The four lowest ¹S levels of Fe²²⁺, by Lehmann's method

Fe²²⁺ has four electrons around a clamped point nucleus of charge Z = 26. In the continuum, H = Σᵢ(pᵢ²/2 − 26/rᵢ) + Σᵢ<ⱼ 1/rᵢⱼ hartree. The sector ¹S has spin 0, L = 0 and even parity, with multiplets at E₁ ≤ E₂ ≤ …. Enclose E₁, E₂, E₃ and E₄.

Bounds and ranges are rounded outwards (lower ends down, upper ends up), with c and η rounded up. Gaps and the last table's ranges come from the printed numbers.

For a large nuclear charge Z, first-order perturbation theory gives:
order as Z → ∞ | configuration | energy | at Z = 26
1 | 94.9% 1s²2s² and 5.1% 1s²2p² | −(5/4)Z² + 1.5593Z | −804.46
2 | 94.9% 1s²2p² and 5.1% 1s²2s² | −(5/4)Z² + 1.7906Z | −798.44
3 | 96.4% 1s²2s3s and 3.6% 1s²2p3p | −(85/72)Z² + 1.3030Z | −764.18
4 | 96.4% 1s²2p3p and 3.6% 1s²2s3s | −(85/72)Z² + 1.4300Z | −760.88
5 | 98.8% 1s²2s4s and 1.2% 1s²2p4p | −(37/32)Z² + 1.1884Z | −750.73

Lehmann's method needs a proved count of the ¹S levels below some ρ. Bazley's inequality 1/r₁₂ ≥ P(P r₁₂ P)⁻¹P gives solvable Hamiltonians below H, where P projects on pairs from a set of hydrogenic and compact Slater-type orbitals. All omitted orbitals of each l are lowered to the first of them (marked ≥) and feel no repulsion, so the lowest state that uses one is infinitely degenerate, and caps every bound.
orbitals | states | cap (core + omitted orbitals) | E₁ ≥ | E₂ ≥ | E₃ ≥ | E₄ ≥ | E₅ ≥
no repulsion | – | – | −845 | −845 | −798.056 | −798.056 | −781.625
1s–4s, 2p–4p | 125 | ²S + ≥5s at −752.737 | −811.695 | −807.381 | −770.612 | −768.281 | −756.851
1s–4s, 2p–4p + 5 compact | 963 | ²S + ≥5s at −748.654 | −806.582 | −802.370 | −766.150 | −763.847 | −752.653
1s–5s, 2p–4p + 9 compact | 3310 | ²P° + ≥5p at −746.748 | −806.083 | −801.528 | −765.655 | −763.205 | −752.113
1s–5s, 2p–4p + 25 compact | 48753 | ²P° + ≥5p at −746.374 | −805.637 | −800.417 | −765.193 | −762.488 | −751.667

From above, 550 Gaussians exp(−Σ aᵢⱼ rᵢ·rⱼ), projected on ¹S, give E₁ ≤ −805.3364, E₂ ≤ −799.838, E₃ ≤ −764.895 and E₄ ≤ −761.911. E₁ and E₂ are at least 4.9 apart; E₂ and E₃ are at least 34 apart; E₃ and E₄ are at least 2.4 apart; E₄ and E₅ are at least 10 apart. So exactly four levels lie below ρ = −751.667.

If (H − x)(H − ρ)/(H + c) is negative on a j-dimensional trial space, with H + c > 0, at least j levels lie between x and ρ. For normalized Ritz vectors ψᵢ with values Uᵢ, the inverse is needed only on Rᵢ = (H − Uᵢ)ψᵢ, and only from above (Goerisch). Split H into kinetic and potential energy, T + V. In this sector H ≥ −805.637, so a dilation gives 0.79T + V ≥ −805.637/0.79. Hence H + c ≥ 0.21(T + 400) for c = 1104 ≥ 0.21 × 400 + 805.637/0.79. Heat kernels then give a matrix η ≥ ⟨Rᵢ,(T + 400)⁻¹Rⱼ⟩. As (ρ + c)/0.21 ≤ 1680, level i loses about 1680ηᵢᵢ/(ρ − Uᵢ) while that is well below the spacings. Otherwise a higher vector's loss can drag down the levels beneath it. The proved bounds solve the whole 4×4 problem, in ball arithmetic.
30 Gaussians (5.7 s): U = −804.036, −796.718, −763.243, −749.835. The last isn't below ρ, so this count gives no lower bound.
90 Gaussians (26 s):
  U₁ = −805.194, ‖R₁‖² = 26100, η₁₁ = 0.125, proved E₁ ≥ −815.9
  U₂ = −799.500, ‖R₂‖² = 48500, η₂₂ = 0.268, proved E₂ ≥ −808.99
  U₃ = −764.677, ‖R₃‖² = 49300, η₃₃ = 0.187, proved E₃ ≥ −806.3
  U₄ = −761.458, ‖R₄‖² = 54000, η₄₄ = 0.356, proved E₄ ≥ −786.7
250 Gaussians (160 s):
  U₁ = −805.326, ‖R₁‖² = 11300, η₁₁ = 0.0111, proved E₁ ≥ −805.676
  U₂ = −799.813, ‖R₂‖² = 18700, η₂₂ = 0.0271, proved E₂ ≥ −800.756
  U₃ = −764.880, ‖R₃‖² = 11600, η₃₃ = 0.0168, proved E₃ ≥ −768.75
  U₄ = −761.869, ‖R₄‖² = 20200, η₄₄ = 0.0408, proved E₄ ≥ −766.69
550 Gaussians (830 s):
  U₁ = −805.3364, ‖R₁‖² = 5450, loss ≈ 1680 × 0.00140/53.7 = 0.044, proved E₁ ≥ −805.3803
  U₂ = −799.838, ‖R₂‖² = 5900, loss ≈ 1680 × 0.00357/48.2 = 0.12, proved E₂ ≥ −799.964
  U₃ = −764.895, ‖R₃‖² = 5840, loss ≈ 1680 × 0.00283/13.2 = 0.36, proved E₃ ≥ −765.257
  U₄ = −761.911, ‖R₄‖² = 6510, loss ≈ 1680 × 0.00587/10.2 = 0.97, proved E₄ ≥ −762.865

Lower bounds with 550 Gaussians, and gaps relative to binding energies of about 71.0, 65.5, 30.6 and 27.6:
method | E₁ | E₂ | E₃ | E₄
comparison Hamiltonian | −805.637 (0.42%) | −800.417 (0.88%) | −765.193 (0.97%) | −762.488 (2.1%)
Lehmann without the weight 1/(H + c) | −1401 (839%) | −1206 (620%) | −923 (517%) | −905 (518%)
one vector, ρ = the next comparison level | −805.716 (0.53%) | −800.005 (0.25%) | −766.79 (6.2%) | −762.869 (3.5%)
one vector, ρ = the bound just proved for the level above | −805.690 (0.50%) | −800.014 (0.27%) | −767.14 (7.3%) | −762.869 (3.5%)
all four vectors together | −805.3803 (0.062%) | −799.964 (0.19%) | −765.257 (1.2%) | −762.865 (3.5%)
For E₁, moving ρ from −800.417 to −751.667 by including the higher vectors narrows the gap by a factor of 8.6.

The ¹S continuum starts at the lowest ²S level of Fe²³⁺, which a separate calculation puts in [−734.317, −734.315]. The best enclosures follow, with each binding energy also written as 264.5/ν². The last two columns are the trial states', and uncertified.
i | Eᵢ | Eᵢ − E₁ | binding | ν | ⟨Σrᵢ⟩ | repulsion
1 | [−805.3803, −805.3364] | 0 | [71.019, 71.066] | [1.92922, 1.92986] | 0.603 | 38.78
2 | [−799.964, −799.838] | [5.37, 5.55] | [65.52, 65.65] | [2.0072, 2.0093] | 0.543 | 43.75
3 | [−765.193, −764.895] | [40.14, 40.49] | [30.57, 30.88] | [2.926, 2.942] | 0.922 | 32.44
4 | [−762.488, −761.911] | [42.84, 43.47] | [27.59, 28.18] | [3.063, 3.097] | 0.869 | 35.09